The one-dimensional soft-Coulomb model of [He–H–H]²⁺

Two electrons on a continuous line repel by w(r) = 1/√(r² + 0.5625), in atomic units. Fixed nuclei of charges 2, 1 and 1 at x = −2, −0.5 and 2 attract each with v(x) = −2/√((x + 2)² + 0.5625) − 1/√((x + 0.5)² + 0.5625) − 1/√((x − 2)² + 0.5625). E is the lowest singlet, and E′ the lowest triplet. Nuclear repulsion is not included.

Bounds, including those on v and orbital energies, are rounded outwards (lower ones down, upper ones up). Tabulated gaps come from the printed numbers.

Cutting the line at ±8 with Neumann conditions can only lower E, and v ≥ −0.564 outside. With one or two electrons out there, their repulsion dropped and the rest bounded as below, the energy is at least −2.896 − 0.564 = −3.460 or −2 × 0.564 = −1.128. So a lower bound for |x| < 8 holds on the whole line, up to −3.460.

At the nuclei, v(−2) = −8/3 − 1/√2.8125 − 1/√16.5625 = −3.509, v(−0.5) = −2/√2.8125 − 4/3 − 1/√6.8125 = −2.909 and v(2) = −2/√16.5625 − 1/√6.8125 − 4/3 = −2.208. Inside the cuts, orbitals 1 to 6 have energies of at least −2.896, −2.108, −1.684, −1.211, −0.865, −0.665. Dropping w gives E ≥ −2 × 2.896 = −5.792.

A preliminary trial state gives E ≤ −4.91. Bazley's inequality w ≥ P[P(w + c)⁻¹P]⁻¹P − c holds for any projection P and shift c > 0. If P keeps the orbital products with energy under the cutoff −4.91 + c, all others stay at or above −4.91, and a finite matrix gives the bound. For the orbitals (1,1) alone, ⟨w⟩ ≈ 0.937 would become 1/0.7298 − 0.5 ≈ 0.870 at c = 0.5. The cutoff −4.41 keeps (1,1), (1,2) and (1,3), where 1/(w + 0.5) ≈ [[0.730, −0.049, 0.051], [−0.049, 0.842, −0.183], [0.051, −0.183, 1.087]]. From unrounded entries and orbital energies, H becomes [[−4.913, 0.069, −0.054], [0.069, −4.268, 0.204], [−0.054, 0.204, −4.122]], which gives −4.928. The best trial state's main configurations in the first eight orbitals have these uncertified weights.
orbitals | energy | in that matrix's lowest state | in the best trial state (hard-wall orbitals)
(1,1) | −2 × 2.896 = −5.792 | 0.9723 | 0.9440
(1,2) | −2.896 − 2.108 = −5.004 | 0.0178 | 0.0207
(1,3) | −2.896 − 1.684 = −4.580 | 0.0099 | 0.0123
(2,2) | −2 × 2.108 = −4.216 | left out | 0.0121
(1,4) | −2.896 − 1.211 = −4.107 | left out | 0.0069
(2,3) | −2.108 − 1.684 = −3.792 | left out | 0.0021
(1,6) | −2.896 − 0.665 = −3.561 | left out | 0.0005
all others | – | under 0.0005 | 0.0014

Rayleigh–Ritz with walls at ±8 gives upper bounds, and gaps are relative to w's effect, 0.881.
c | cutoff | Neumann states | lower | upper | gap | time
0.5 | −4.41 | 3 | −4.928 | −4.874 | 6.1% | 20 ms
1.5 | −3.41 | 9 | −4.9136 | −4.9061 | 0.85% | 20 ms
3 | −1.91 | 29 | −4.9115 | −4.9095 | 0.23% | 30 ms
5 | 0.09 | 73 | −4.91102 | −4.91049 | 0.060% | 30 ms
10 | 5.09 | 183 | −4.910889 | −4.910831 | 0.0066% | 50 ms
30 | 25.09 | 605 | −4.9108761 | −4.9108741 | 0.00023% | 0.45 s
So −4.9108761 ≤ E ≤ −4.9108741. Even without w, the enclosures of the orbital energies would leave a gap of 7.4×10⁻⁷. Removing one electron leaves [He–H–H]³⁺ in [−2.89563, −2.89562], costing 2.0152441 to 2.0152561.

The same method encloses the other state.
state | bound without w (inside the cuts) | main orbitals and weight | lower | upper | minus E
lowest triplet | −5.004 | (1,2), 91% | −4.526916 | −4.526898 | [0.3839581, 0.3839781]

Moving the three nuclei gives:
spacings | nuclear repulsion | that plus E | E′ − E
0.5, 1.5 | 2w(0.5) + w(1.5) + 2w(2) = 3.7514 | [−2.32206, −2.32205] | [0.75077, 0.75079]
1, 2 | 2w(1) + w(2) + 2w(3) = 2.7149 | [−2.72168, −2.72167] | [0.52885, 0.52887]
1.5, 2.5 | 2w(1.5) + w(2.5) + 2w(4) = 2.067136196 | [−2.8437400, −2.8437379] | [0.3839581, 0.3839781]
2, 3 | 2w(2) + w(3) + 2w(5) = 1.6553 | [−2.84461, −2.84460] | [0.27899, 0.27902]
3, 4 | 2w(3) + w(4) + 2w(7) = 1.1766 | [−2.78084, −2.78082] | [0.14229, 0.14232]
So along this path the total has a local minimum between (1.5, 2.5) and (3, 4).